Entropy of a five-state model with exclusions on the square lattice

Each site of the infinite square lattice is in one of the states a, b, c, d, e. Nearest neighbours must form one of the pairs aa, ab, ac, bc, bd, ce, dd, in either order. All allowed configurations have weight 1. Bound κ = lim Z^(1/N), where Z sums these weights on a rectangle of N sites with free boundaries. The entropy per site is ln κ.

Bounds are rounded outwards (lower ones down, upper ones up), and the gaps between them come from the printed numbers.

Let λₙ and μₙ be the growth factors of Z per row on an open strip and on a cylinder, with rows of n sites. Building Z column by column instead uses a matrix S that is symmetric, because the weights are mirror symmetric. Rayleigh's principle for S, with half of a strip as trial vector, gives κ^(n−m) ≥ λₙ/λₘ for odd m < n, and tr Sⁿ gives κⁿ ≤ μₙ for even n (Calkin–Wilf).

Each growth factor is the top eigenvalue of a transfer matrix T. Rows equivalent under spatial symmetry form one class. Entry (i, j) sums the weights of all rows of class j that can follow one of class i. Rows that are forbidden, or that nothing can follow, are left out.

Strip of 1, on a, b, c, d, e: T = [1 1 1 0 0; 1 0 1 1 0; 1 1 0 0 1; 0 1 0 1 0; 0 0 1 0 0] maps (20, 17, 16, 10, 6) to (53, 46, 43, 27, 16), so 53/20 ≤ λ₁ ≤ 46/17. Numerically, λ₁ ≈ 2.6792.
Strip of 2, on aa, ab, ac, bc, bd, ce, dd: T = [1 2 2 2 0 0 0; 1 1 2 1 1 0 0; 1 2 1 1 0 1 0; 1 1 1 1 1 1 0; 0 1 0 1 1 0 1; 0 0 1 1 0 1 0; 0 0 0 0 2 0 1] maps (39, 31, 31, 28, 14, 13, 6) to (219, 174, 173, 156, 79, 72, 34), so 72/13 ≤ λ₂ ≤ 34/6. Numerically, λ₂ ≈ 5.5955. Closing it changes nothing, so μ₂ = λ₂.
Cylinder of 3, on aaa, aab, aac, abc, bdd, ddd: T = [1 3 3 6 0 0; 1 2 3 4 0 0; 1 3 2 4 0 0; 1 2 2 3 0 0; 0 0 0 0 2 1; 0 0 0 0 3 1] has the characteristic factor x³ − 9x² − 5x + 1, so μ₃ ≈ 9.5145.
Cylinder of 4, on aaaa, aaab, aaac, aabc, abab, abac, abcb, abdb, acac, acbc, acec, bcbc, bcbd, bcec, bdbd, bddd, cece, dddd: T = [1 4 4 8 2 4 4 0 2 4 0 2 0 0 0 0 0 0; 1 3 4 6 1 3 2 1 2 3 0 1 1 0 0 0 0 0; 1 4 3 6 2 3 3 0 1 2 1 1 0 1 0 0 0 0; 1 3 3 5 1 2 2 1 1 2 1 1 1 1 0 0 0 0; 1 2 4 4 1 2 2 2 2 2 0 1 2 0 1 0 0 0; 1 3 3 4 1 3 1 1 1 1 1 0 0 0 0 0 0 0; 1 2 3 4 1 1 2 2 1 2 1 1 2 1 1 0 0 0; 0 1 0 2 1 1 2 2 0 1 0 1 2 0 1 1 0 0; 1 4 2 4 2 2 2 0 1 2 2 1 0 2 0 0 1 0; 1 3 2 4 1 1 2 1 1 2 2 1 1 2 0 0 1 0; 0 0 1 2 0 1 1 0 1 2 2 1 0 2 0 0 1 0; 1 2 2 4 1 0 2 2 1 2 2 1 2 2 1 0 1 0; 0 1 0 2 1 0 2 2 0 1 0 1 2 1 1 1 0 0; 0 0 1 2 0 0 1 0 1 2 2 1 1 2 0 0 1 0; 0 0 0 0 1 0 2 2 0 0 0 1 2 0 1 2 0 1; 0 0 0 0 0 0 0 1 0 0 0 0 1 0 1 3 0 1; 0 0 0 0 0 0 0 0 1 2 2 1 0 2 0 0 1 0; 0 0 0 0 0 0 0 0 0 0 0 0 0 0 2 4 0 1] maps (185, 144, 144, 123, 125, 104, 113, 56, 125, 113, 56, 109, 54, 54, 31, 7, 30, 4) to (4359, 3402, 3402, 2903, 2936, 2441, 2673, 1325, 2935, 2672, 1317, 2565, 1275, 1267, 729, 166, 710, 94), so 1267/54 ≤ μ₄ ≤ 166/7. Numerically, μ₄ ≈ 23.587.

Each eigenvalue lies between a Rayleigh quotient and the largest ratio (Tv)ᵢ/vᵢ of a positive vector (Collatz–Wielandt), and what follows uses those enclosures unrounded, or the exact values. The table takes the best m, and gives the least gap so far in ln κ over the entropy, Δ ≈ 0.781 per site. The time at n = 5 includes finding μ₅.
n | m | κ ≥ | κ ≤ | gap/Δ | time
2 | 1 | 2.0884 | 2.3655 | 16% | <0.01 s
3 | 1 | 2.1276 | – | 14% | <0.01 s
4 | 3 | 2.1790 | 2.2038 | 1.4% | 0.01 s
5 | 3 | 2.1801 | – | 1.4% | 0.05 s
6 | 5 | 2.1815 | 2.1873 | 0.34% | 0.6 s
7 | 5 | 2.1816 | – | 0.33% | 0.9 s
8 | 7 | 2.1817 | 2.1836 | 0.11% | 20 s

Parity matters here: μ₃^(1/3) = 2.119 is below κ. The trial vector may also weight the states a, b, c, d, e along each side of the strip: (5, 4, 4, 2, 2) lifts √(λ₃/λ₁) from 2.1276 to 2.1787, and (7, 6, 6, 4, 4) lifts √(λ₅/λ₃) from 2.1801 to 2.1816.

Altogether 0.78010 ≤ ln κ ≤ 0.78098. With activities exp(∓0.1) for state a, μ₈ gives κ ≤ 2.0761 and κ ≤ 2.3051. By convexity, with κ ≥ 2.1817, its share ρ of the sites obeys 0.496 ≤ ρ ≤ 0.551.